Completing the square for a quadratic-plus-quartic potential in three dimensions

(a) A particle in three dimensions has H = −∇² + V with V = 2r⁴ + 9r² (ħ²/2m = 1). E₀ is its lowest energy. Bound E₀ from below by factorizing H, and from above by a trial state.
(b) E₀ is its lowest energy with angular momentum ℓ = 3. The rest is as in (a).

Bounds are rounded outwards (lower ones down, upper ones up). Gaps, and the percentages by which bounds miss, come from the rounded numbers as printed.

(a) The ground state has no node, so work among radial states. Here ∇²ψ = ψ″ + 2ψ′/r, with weight r².

For real W(r), integrating ‖ψ′ + Wψ‖² by parts gives H = A†A + U, with A = d/dr + W and U = V + div W − W², where div W = W′ + 2W/r (it is enough to treat ψ that vanish near r = 0). As A†A ≥ 0, E₀ ≥ inf U, and a number lies under U if the difference can be written with no negative term.

With W = ar, U = 2r⁴ + (9 − a²)r² + 3a, and inf U is largest near a = 3.29. For W = 10r/3,
  div W = 10 and W² = 100r²/9
  U = 2r⁴ − 19r²/9 + 10
  U − 6119/648 = 2r⁴ − 19r²/9 + 361/648 = 2(r² − 19/36)² ≥ 0
so E₀ ≥ 6119/648 > 9.4429.

With W = br² + ar, U = (2 − b²)r⁴ − 2abr³ + (9 − a²)r² + 4br + 3a, and inf U is largest near a = 3.20 and b = 0.229. For W = r²/5 + 16r/5,
  div W = 4r/5 + 48/5 and W² = r⁴/25 + 32r³/25 + 256r²/25
  U = 49r⁴/25 − 32r³/25 − 31r²/25 + 4r/5 + 48/5
  U − 7653/800 = (r − 3/4)²(49r²/25 + 83r/50 + 37/1200) + (7/60)(r − 3/8)² ≥ 0
so E₀ ≥ 7653/800 > 9.5662.

Upper bound. The mean energy of any trial state is at least E₀. The state ψ = e^(−ar²/2) has ⟨rⁿ⁺²⟩/⟨rⁿ⟩ = (n + 3)/(2a), and kinetic energy 3a/2. So ⟨H⟩ = 3a/2 + 15/(2a²) + 27/(2a), which has a minimum near a = 3.45, and a = 7/2 gives E₀ ≤ 21/4 + 30/49 + 27/7 = 1905/196 < 9.7194.

A more flexible state does better. Take ψ = (1 + 5r²/8)φ with φ = e^(−35r²/16), so that ψ′/φ = −175r³/64 − 25r/8. Averaging over the normalized φ², ⟨rⁿ⁺²⟩/⟨rⁿ⟩ = 4(n + 3)/35, so ⟨r²⟩ = 12/35, ⟨r⁴⟩ = 48/245, ⟨r⁶⟩ = 192/1225 and ⟨r⁸⟩ = 6912/42875. Then
  norm = ⟨25r⁴/64 + 5r²/4 + 1⟩ = 15/196 + 3/7 + 1 = 295/196
  kinetic = ⟨30625r⁶/4096 + 4375r⁴/256 + 625r²/64⟩ = 75/64 + 375/112 + 375/112 = 3525/448
  potential = ⟨25r⁸/32 + 385r⁶/64 + 53r⁴/4 + 9r²⟩ = 216/1715 + 33/35 + 636/245 + 108/35 = 11577/1715
and E₀ ≤ (3525/448 + 11577/1715)/(295/196) < 9.7128.

So 9.5662 ≤ E₀ ≤ 9.7128, a gap of 1.5% of the zero-point energy. Numerically (uncertified) E₀ ≈ 9.71127. On the same scale the lower bounds 9.4429 and 9.5662 miss it by 2.8% and 1.5%, and the upper bounds 9.7194 and 9.7128 by 0.084% and 0.016%. In the numerical state, and for the last W, ⟨A†A⟩ makes up 3% of E₀ − 7653/800 and ⟨U − 7653/800⟩ the other 97%.

(b) Writing ψ = r³Yf(r), with Y a spherical harmonic, makes f a radial function in 9 dimensions, with ∇²f = f″ + 8f′/r and weight r⁸.

For real W(r), integrating ‖f′ + Wf‖² by parts gives H = A†A + U, with A = d/dr + W and U = V + div W − W², where div W = W′ + 8W/r (it is enough to treat f that vanish near r = 0).

With W = ar, U = 2r⁴ + (9 − a²)r² + 9a, and inf U is largest near a = 3.72. For W = 11r/3,
  div W = 33 and W² = 121r²/9
  U = 2r⁴ − 40r²/9 + 33
  U − 2473/81 = 2r⁴ − 40r²/9 + 200/81 = 2(r² − 10/9)² ≥ 0
so E₀ ≥ 2473/81 > 30.5308.

With W = br² + ar, U = (2 − b²)r⁴ − 2abr³ + (9 − a²)r² + 10br + 9a, and inf U is largest near a = 3.43 and b = 0.304. For W = 3r²/10 + 69r/20,
  div W = 3r + 621/20 and W² = 9r⁴/100 + 207r³/100 + 4761r²/400
  U = 191r⁴/100 − 207r³/100 − 1161r²/400 + 3r + 621/20
  U − 493/16 = r(r − 7/6)²(191r/100 + 179/75) + (1/15)(r − 15/8)² + r/675 + 1/320 ≥ 0
so E₀ ≥ 493/16 = 30.8125.

Upper bound. The state f = e^(−ar²/2) has ⟨rⁿ⁺²⟩/⟨rⁿ⟩ = (n + 9)/(2a), and kinetic energy 9a/2. So ⟨H⟩ = 9a/2 + 99/(2a²) + 81/(2a), which has a minimum near a = 3.84, and a = 15/4 gives E₀ ≤ 135/8 + 88/25 + 54/5 = 6239/200 = 31.195.

A more flexible state does better. Take f = (1 + 3r²/5)φ with φ = e^(−9r²/4), so that f′/φ = −27r³/10 − 33r/10. Averaging over the normalized φ², ⟨rⁿ⁺²⟩/⟨rⁿ⟩ = (n + 9)/9, so ⟨r²⟩ = 1, ⟨r⁴⟩ = 11/9, ⟨r⁶⟩ = 143/81 and ⟨r⁸⟩ = 715/243. Then
  norm = ⟨9r⁴/25 + 6r²/5 + 1⟩ = 11/25 + 6/5 + 1 = 66/25
  kinetic = ⟨729r⁶/100 + 891r⁴/50 + 1089r²/100⟩ = 1287/100 + 1089/50 + 1089/100 = 2277/50
  potential = ⟨18r⁸/25 + 141r⁶/25 + 64r⁴/5 + 9r²⟩ = 286/135 + 6721/675 + 704/45 + 9 = 918/25
and E₀ ≤ (2277/50 + 918/25)/(66/25) = 1371/44 < 31.1591.

So 30.8125 ≤ E₀ ≤ 31.1591, a gap of 1.1% of the height above the bottom of the well. Numerically (uncertified) E₀ ≈ 31.15750. On the same scale the lower bounds 30.5308 and 30.8125 miss it by 2.0% and 1.1%, and the upper bounds 31.1950 and 31.1591 by 0.12% and 0.0051%. In the numerical state, and for the last W, ⟨A†A⟩ makes up 2% of E₀ − 493/16 and ⟨U − 493/16⟩ the other 98%.